The ground-state spin of spins 1/2 and 1 on a polyhedron of 16 triangles and 2 quadrilaterals

Sites 1, 2, 3, 4, 6, 8, 10, 11 have spin s = 1; sites 5, 7, 9, 12 have spin s = 1/2. H = Σ J Sᵢ·Sⱼ over 28 bonds:
J = 4 on 5–7, 5–12, 7–9, 9–12
J = 3 on 1–5, 2–12, 3–9, 4–7, 5–11, 6–7, 8–9, 10–12
J = 1 on 1–2, 1–4, 1–12, 2–3, 2–9, 3–4, 3–7, 4–5, 5–6, 6–8, 6–11, 7–8, 8–10, 9–10, 10–11, 11–12
Without diagonalizing, which total spin from 0 to 10 has the least energy E(S)? M is the total Sᶻ.

Bounds, including those in the coupled state's steps, are rounded outwards (lower ones down, upper ones up). Differences and the percentage come from the printed bounds.

Lieb–Mattis fails on the loop 1–2–12–1, with its 3 antiferromagnetic bonds. A best collinear state turns 2, 4, 5, 6, 9, 10 down and frustrates 1–12, 2–9, 3–7, 4–5, 5–6, 7–8, 9–10, 11–12, for an energy −28 + 2×4 = −20 and |M| = 0.

S(A) sums the spins on the sites A, and a ⊗ b → c gives the sizes of two spins and of their sum. In a coupled state Sᵢ acts as gᵢS(A) (projection theorem), with g = 1 at first. Joining A to B adds the energy K times the product S(A)·S(B), where K = Σ J gᵢgⱼ over the bonds between them:
  Align S(1,7,11) to 5/2: g = 1/5 for s = 1/2 and 2/5 for s = 1.
  Align S(2,9,10) to 5/2: g = 1/5 for s = 1/2 and 2/5 for s = 1, inner bonds 2×1×0.5 = 1.
  S(1,7,11) with S₅, 5/2 ⊗ 1/2 → 2: product (6 − 8.75 − 0.75)/2 = −1.75, K = 2×3×(2/5) + 4×(1/5) = 3.2, energy −5.6; g scales by (8.75 − 1.75)/6 = 7/6 and −1/6.
  S(1,5,7,11) with S₃, 2 ⊗ 1 → 3: product (12 − 6 − 2)/2 = 2, K = 1×(7/30) = 7/30, energy 7/15; g scales by (6 + 2)/12 = 2/3 and 1/3.
  S(1,3,5,7,11) with S₄, 3 ⊗ 1 → 2: product (6 − 12 − 2)/2 = −4, K = 1×(14/45) + 1×(1/3) + 1×(−1/9) + 3×(7/45) = 1, energy −4; g scales by (12 − 4)/6 = 4/3 and −1/3.
  S(1,3,4,5,7,11) with S₈, 2 ⊗ 1 → 3: product (12 − 6 − 2)/2 = 2, K = 1×(28/135) = 28/135, energy 56/135; g scales by (6 + 2)/12 = 2/3 and 1/3.
  S(2,9,10) with S₁₂, 5/2 ⊗ 1/2 → 2: product (6 − 8.75 − 0.75)/2 = −1.75, K = 2×3×(2/5) + 4×(1/5) = 3.2, energy −5.6; g scales by (8.75 − 1.75)/6 = 7/6 and −1/6.
  S(2,9,10,12) with S₆, 2 ⊗ 1 → 3: product (12 − 6 − 2)/2 = 2, K = 0, energy 0; g scales by (6 + 2)/12 = 2/3 and 1/3.
  S(1,3,4,5,7,8,11) with S(2,6,9,10,12), 3 ⊗ 3 → 0: product (0 − 12 − 12)/2 = −12, K > 1.038902, energy < −12.4668.
So min E ≤ 1 − 2×5.6 + 7/15 − 4 + 56/135 − 12.4668 < −25.785, with S = 0. A matrix-product state certifies E(0) ≤ −27.644. Any sector with a lower bound above that is out.

Split H − 3M into solvable pieces and their symmetry images, whose minima add up to a lower bound. M′ is a piece's own M:
  2 S₅·S(1,7,11,12) is least at 1/2 ⊗ 3 → 5/2: 2×(−2) = −4; likewise S₇·S(4,5,6,9), S₉·S(3,7,8,12) and S₁₂·S(2,5,9,10)
  0.5 S(1,2,12)² − 1.5M′ is least at spin 1/2: 0.5×0.75 − 1.5×(1/2) = −0.375 [8 images]
Bonds in several pieces get their full J: 2 + 1 = 3 on 1–5; 2×2 = 4 on 5–7 (and bonds equivalent by symmetry). The pieces' fields total 2×1.5 = 3 on every site. Subtract the squares' s(s+1) terms, 19. The sum is −4×4 − 8×0.375 − 19 = −38, so at M = S, E(S) ≥ −38 + 3S. That reaches −27.644 at S ≈ 3.45, and excludes S ≥ 4.

A moment bound minimizes ⟨H⟩ requiring only ⟨O†O⟩ ≥ 0 for spin polynomials O of a given degree (at degree 3, scalars and vectors on connected sites), and that S² acts as S(S+1) in the moments used. Optimality adds two facts about a sector's lowest state: ⟨[H, Sᵢ·Sⱼ×Sₖ]⟩ = 0, and ⟨[O, [H, O]]⟩ ≥ 0 for O = Σ c Sᵢ·Sⱼ. Certified bounds on E(S) (costs are for S = 0), with a dash where one wasn't run:
S | multiplets | degree 1 (11 moments, <0.1 s) ≥ | degree 2 (275, 0.2 s) ≥ | + optimality (275, 0.5 s) ≥ | + degree 3 (2385, 9 s) ≥ | trial ≤
0 | 1158 | −47.596 | −27.940 | −27.849 | −27.674 | −27.644
1 | 3023 | −46.971 | −27.351 | −27.251 | −27.056 | −26.982
2 | 3805 | −45.715 | −26.128 | – | – | –
3 | 3472 | −43.819 | −24.278 | – | – | –
The spins not listed are already excluded.

Degree 1 removes none; degree 2 removes S = 1, 2 and 3. E(0) is enclosed to 0.03 (0.11% of 27.644). So the ground state has S = 0, as the collinear state suggests. The lowest level of another spin lies between −27.056 + 27.644 = 0.588 and −26.982 + 27.674 = 0.692 higher.

Uncertified, symmetrized ⟨Sᵢ·Sⱼ⟩ at S = 0 in the last relaxation (trial state in brackets), for one bond of each symmetry class: −1.32 (−1.31) on 1–2, −0.67 (−0.67) on 1–5, 0.42 (0.43) on 1–12, −0.28 (−0.28) on 5–7.